Two electrons on a 3-sphere, between two solvable couplings

Two electrons on the surface of a 3-sphere in ℝ⁴ have H = −½(∇₁² + ∇₂²) + V, with V = 25/r along the chord r, for unit radius. For a radius of 25 bohr the energy is E/625 hartree. E is the lowest level of symmetry ³P°, whose states are functions of r times z₁ − z₂.

Bounds are rounded outwards (lower ones down, upper ones up), and λ's fraction of the way between the solvable couplings is rounded down. Relative errors come from the printed numbers.

Write the state as f(r) times the free state with orbital momenta 0 and 1. On f, H = 3/2 + K + V, and means ⟨…⟩ have the weight r⁴(4 − r²)^(1/2) on [0, 2]. Here Krᵏ = ¼k(k + 6) rᵏ − k(k + 3) rᵏ⁻². With V = λ/r and ε = E − 3/2, f = Σcₖrᵏ needs k(k + 3)cₖ = λcₖ₋₁ + [¼(k − 2)(k + 4) − ε]cₖ₋₂, with c₀ = 1.

To end at degree 5 the series needs ε = 55/4, and then c₁ = (1/4)λ, c₂ = −11/8 + (1/40)λ², c₃ = −(35/144)λ + (1/720)λ³, c₄ = 429/896 − (701/40320)λ² + (1/20160)λ⁴, c₅ = (17581/322560)λ − (1093/1612800)λ³ + (1/806400)λ⁵ and c₆ = −715/21504 + (38611/17418240)λ² − (199/12441600)λ⁴ + (1/43545600)λ⁶. The largest zero of c₆, λ ≈ 22.67774, gives the nodeless ground state f ≈ 1 + 5.669r + 11.48r² + 10.69r³ + 4.657r⁴ + 0.7701r⁵.

To end at degree 6 the series needs ε = 18, and then c₁ = (1/4)λ, c₂ = −9/5 + (1/40)λ², c₃ = −(469/1440)λ + (1/720)λ³, c₄ = 9/10 − (139/5760)λ² + (1/20160)λ⁴, c₅ = (2921/25600)λ − (229/230400)λ³ + (1/806400)λ⁵, c₆ = −2/15 + (70769/12441600)λ² − (2243/87091200)λ⁴ + (1/43545600)λ⁶ and c₇ = −(27133/3072000)λ + (246649/1741824000)λ³ − (193/435456000)λ⁵ + (1/3048192000)λ⁷. The largest zero of c₇, λ ≈ 30.14166, gives likewise f ≈ 1 + 7.535r + 20.91r² + 28.22r³ + 19.92r⁴ + 7.073r⁵ + 0.9974r⁶.

ε(λ) is concave, being a minimum of linear functions, and λ = 25 lies at least 0.31113 of the way from 22.67774 to 30.14166, so ε ≥ 55/4 + 0.31113 × 17/4 ≥ 15.0723. The two exact states, used as trial states, give the tangents 55/4 + 2.32226 × 0.574076 ≤ 15.0832 and 18 − 5.14166 × 0.565283 ≤ 15.0936, whose slopes are their means of 1/r.

At λ = 25 itself, take ε = 15.04, the best from a scan, and stop at degree 6, working with exact coefficients and rounding only for display:
f ≈ 1 + 6.25r + 14.121r² + 14.998r³ + 7.8233r⁴ + 1.7812r⁵ + 0.094473r⁶
(K + V − 15.04)f ≈ 0.06403r⁵ + 0.2796r⁶.
Both are positive, so Barta gives ε ≥ 15.04.
With 15.26 and degree 5:
f ≈ 1 + 6.25r + 14.099r² + 14.891r³ + 7.6257r⁴ + 1.5980r⁵
(K + V − 15.26)f ≈ −0.1610r⁴ − 2.413r⁵.
Their signs differ everywhere, so the mean energy is lower and ε ≤ 15.26.

⟨Krᵏ⟩ = 0 and ⟨r⟩ = μ = (512/105)/π ≈ 1.552140 give ⟨r²⟩ = 5/2, ⟨r³⟩ = (8/3)μ, ⟨r⁴⟩ = 7, ⟨r⁵⟩ = (256/33)μ, ⟨r⁶⟩ = 21, ⟨r⁷⟩ = (10240/429)μ and ⟨r⁸⟩ = 66, and so on. So Barta's unrounded f has ⟨f²⟩ ≈ 43136, mean 15.04 + 0.0394901 and variance 8.14×10⁻⁵. The series ends at degree 6 with one change of sign at λ ≈ 18.98, where the second level is therefore at least 18, and it rises with λ, so Temple subtracts 8.14×10⁻⁵/(18 − 15.0794901).

Against the estimate ε ≈ 15.07947839 from 14 powers:
method | ε | relative error
chord | ≥ 15.0723 | 0.048%
series of degree 6 | ≥ 15.04 | 0.26%
Temple | ≥ 15.079462 | 0.00011%
better tangent | ≤ 15.0832 | 0.025%
series of degree 5 | ≤ 15.26 | 1.2%
mean of Barta's f | ≤ 15.079491 | 8.4×10⁻⁵%
Hence 16.579462 ≤ E ≤ 16.579491.